Error bounds on the occupation of 4b₁ in SiCl₂

SiCl₂ lies in the yz plane, with z pointing from Si along the bisector of its two equal bonds. It has Si–Cl = 2.11 Å and ∠ClSiCl = 102°. Ĥ is the Coulomb Hamiltonian of 16 electrons (32 more are frozen) in 11 orbitals: 6b₂² 9a₁² 7b₂² 10a₁² 3b₁² 2a₂² 8b₂² 11a₁² of Hartree–Fock (RHF) in cc-pVDZ, and the 3 virtual combinations closest to the STO-3G space. Its rounded integrals define a finite-basis problem, not the continuum one. Energies are in mEh, with totals counted from E(RHF) = −1208.007 Eh. The Fock levels are 6b₂ −1091 (95% on Cl), 9a₁ −674 (55% on Cl), 7b₂ −547 (82% on Cl), 10a₁ −514 (88% on Cl), 3b₁ −502 (90% on Cl), 2a₂ −471 (100% on Cl), 8b₂ −457 (100% on Cl), 11a₁ −380 (62% on Si), 4b₁ 90 (90% on Si), 12a₁ 266 (70% on Si) and 9b₂ 268 (77% on Si). Percentages are uncertified weights of orbitals on sets of like atoms and, below, of vectors in excitations i → a of the RHF determinant (only the largest are listed).

ψ is the lowest of 2351 ¹A₁ states (in C₂v), and A is the occupation of 4b₁, the number of electrons in that orbital. Operators are projected on these states. Enclose ⟨A⟩ in ψ from the means E, a and standard deviations σ, Δ of Ĥ, A in trial states φ: Ritz vectors in the Hartree–Fock determinant's Krylov spaces. A sharp floor under the second level may be used. Bounds are rounded outwards. Widths are taken from the printed bounds; other table entries, intermediate steps and diagnostics use unrounded values.

As an exception, ratios quoted in the text come from the printed numbers. Bounds on sin θ are rounded up, and the worst-case cos θ down.

The one-electron matrix of A has the rounded eigenvalues 0 (×10), 1. Filling the unrounded ones from either end with 8 pairs gives A₋ = 0 ≤ A ≤ A₊ = 2. The determinant is an eigenstate of A, with Δ = 0, and its σ² = 204² is 7.3% 9a₁² → 12a₁², 6.5% 11a₁² → 9b₂² and 6.5% 7b₂ 3b₁ → 4b₁ 9b₂. The second ¹A₁ level (79% 3b₁ → 4b₁), rounded down, is β = 283. A verified Cholesky factorization of Ĥ − β plus a rank-one term proves that only ψ lies below it (this step needs the whole matrix, and is not timed below).

Write ψ = φ cos θ + χ sin θ, with χ ⊥ φ. Any admixture of levels above β adds to the spread of φ's energy, so (Temple, Eckart) tan θ ≤ σ/(β − E), which for Krylov 2 is 90.82/(283 + 33.3): at worst, sin θ = 0.2760 and cos θ = 0.9611. If B ⪰ 0 has mean b in φ, Cauchy–Schwarz gives ⟨B⟩ ≥ ⟨ψ|B|φ⟩²/b ≥ (b cos θ − Δ sin θ)²/b for a positive bracket (Weinhold). Here a = 0.016 and Δ = 0.1623. For B = A the bracket is 0.016×0.9611 − 0.1623×0.2760 = −0.029, which adds nothing to A₋. For B = 2 − A the bracket is 1.984×0.9611 − 0.1623×0.2760 = 1.862, so ⟨A⟩ ≤ 2 − 1.862²/1.984 ≈ 0.26.

The same steps for each trial state, with the milliseconds taken to find it, give:
φ | dimension | ms | E | σ | a | Δ | sin θ ≤ | lower | upper
RHF | 1 | <0.1 | 0.0 | 204 | 0.000 | 0 | 0.585 | A₋ | 0.69
Krylov 2 | 2 | 9 | −33.3 | 90.8 | 0.016 | 0.162 | 0.276 | A₋ | 0.26
Krylov 4 | 4 | 18 | −38.9 | 36.6 | 0.034 | 0.242 | 0.113 | A₋ | 0.12
Krylov 6 | 6 | 28 | −39.6 | 17.4 | 0.042 | 0.270 | 0.0538 | 0.017 | 0.077
Krylov 8 | 8 | 38 | −39.7 | 8.63 | 0.044 | 0.278 | 0.0268 | 0.030 | 0.061
Krylov 12 | 12 | 57 | −39.8 | 1.52 | 0.0449 | 0.279 | 0.00471 | 0.0423 | 0.0476
Krylov 16 | 16 | 76 | −39.8 | 0.349 | 0.0449 | 0.279 | 0.00109 | 0.0442 | 0.0455
Krylov 24 | 24 | 120 | −39.8 | 0.00890 | 0.044826 | 0.279 | 2.76×10⁻⁵ | 0.044810 | 0.044842

The width at Krylov 24 is 0.071% of 0.0448, the distance from RHF's 0 to the uncertified true 0.0448.

Diagonalization (uncertified) gives E₀ = −39.79 and ⟨A⟩ = 0.0448266, and locates the slack. For some of the trial states, the table compares the bound on sin θ that an exact E₀ would allow with the true value, and then shows what the error χ is made of and how much it changes ⟨A⟩:
φ | E − E₀ | Eckart's √((E − E₀)/(β − E₀)) | true sin θ | χ | unsigned cosine of χ and (A − a)φ | linear term, sin 2θ ⟨χ, Aφ⟩ | ⟨A⟩ − a
Krylov 2 | 6.5 | 0.15 | 0.094 | 63% doubles | 0.56 | 0.017 | 0.029
Krylov 4 | 0.91 | 0.054 | 0.039 | 51% doubles | 0.46 | 0.0087 | 0.011
Krylov 6 | 0.19 | 0.025 | 0.019 | 55% singles | 0.27 | 0.0027 | 0.0031
Krylov 8 | 0.045 | 0.012 | 0.0088 | 67% singles | 0.12 | 0.00058 | 0.00064
Krylov 12 | 0.0016 | 0.0023 | 0.0017 | 57% singles | 0.087 | −8.4×10⁻⁵ | −8.1×10⁻⁵

At Krylov 4, the bound on sin θ is 2.9 times the truth: it allows for an error only 323 above E₀, while the root-mean-square excitation is 939.

With Krylov 24's sin θ ≤ 2.76×10⁻⁵, other observables are bounded too:
observable | range | RHF | a | Δ | lower | upper
dipole moment μ_z, Σqz over all charges q, about the centre of nuclear charge (in D) | [−17.2, 33.8] | −1.5518 | −1.39290 | 5.19 | −1.39319 | −1.39261
quadrupole moment Θ_xx, ½Σq(3x² − r²) over all charges q, about the centre of nuclear charge (in ea₀²) | [−26.8, 12.3] | 3.5275 | 2.97281 | 4.83 | 2.97254 | 2.97308

Varying ∠ClSiCl, with new orbitals, Krylov 24 gives:
∠ClSiCl | β − E | σ | sin θ ≤ | range | a | Δ | lower | upper
90° | 322 | 0.00790 | 2.46×10⁻⁵ | [0, 2] | 0.042469 | 0.270 | 0.042455 | 0.042483
102° | 323 | 0.00890 | 2.76×10⁻⁵ | [0, 2] | 0.044826 | 0.279 | 0.044810 | 0.044842
120° | 301 | 0.00729 | 2.42×10⁻⁵ | [0, 2] | 0.050618 | 0.298 | 0.050603 | 0.050633
140° | 230 | 0.0231 | 0.000101 | [0, 2] | 0.06166 | 0.330 | 0.06159 | 0.06173
160° | 178 | 0.0722 | 0.000406 | [0, 2] | 0.07651 | 0.370 | 0.07620 | 0.07681

So ⟨A⟩ rises at each step from 90° to 160°.